Onsager's bound for 14 line charges in an anisotropic harmonic trap

14 classical line charges (or point vortices) move in a plane: 8 of kind A (charge q = 1) and 6 of kind B (charge q = 8). A pair at distance r has the energy −qq′ ln r, and the trap gives each particle q(x² + 3y²)/2. Enclose the lowest energy E₀.

Bounds are rounded outwards (lower ones down, upper ones up). Gaps come from the printed bounds, and shares of the gap are rounded so that they add up.

Onsager's idea is to smear each charge over a disc of radius a. By Newton's theorem that can only lower the repulsions, and it adds the self-energy q²(1/8 − ½ ln a). The result is a charged fluid, whose energy is convex in its density, so it can't lie below the fluid's equilibrium.

The fluid. A uniform ellipse with charge Q = 56 and semi-axes X, Y has the inner field 2Q(x/X, y/Y)/(X + Y). To cancel the trap it needs X(X + Y) = 112 and Y(X + Y) = 112/3. So (X + Y)² = 448/3, X = 9.1652 and Y = 3.0551. Its energy is Q²[3/8 − ½ ln((X + Y)/2)] = 3136[3/8 − ¼ ln(112/3)] = −1661.99.

Smearing also raises a particle's trap energy by (1/2)qa². The two costs are least at a² = (1/2)q, when the disc has the fluid's density, and then total q²(3/8 − ½ ln a). The table uses the unrounded a.
kind | a | cost each | cost in all
A | 0.7071 | 0.54829 | 4.39
B | 2 | 1.81929 | 10.92
Subtracting 15.31 gives E₀ ≥ −1677.30.

The best of 300 numerical descents gives −1677.30 ≤ E₀ ≤ −1675.61. Smearing adds 49.00 to each of its second moments Σqx², which the table compares with the fluid's.
axis | fluid's edge | farthest particle | fluid's moment | crystal's | smeared crystal's
x | 9.17 | 6.97 | 1176 | 1121 | 1170
y | 3.06 | 2.30 | 130.7 | 83.80 | 132.8

Overlapping discs account for 9.8% of the gap (uncertified, from unrounded values): 4 AA pairs within 1.41, the closest at 1.15 (0.6%); 10 AB pairs within 2.71, the closest at 2.51 (0.3%) and 5 BB pairs within 4.00, the closest at 3.53 (8.9%). The rest is the smeared crystal's energy above the fluid's. Relative to Σq² = 392, the gap is 0.43%. Other shapes, each at its best size, do no better:
smearing | lower bound | gap
hollow rings | −1696.3 | 5.3%
Gaussian clouds | −1684.87 | 2.4%
discs of one radius, 1.871 | −1686.3 | 2.7%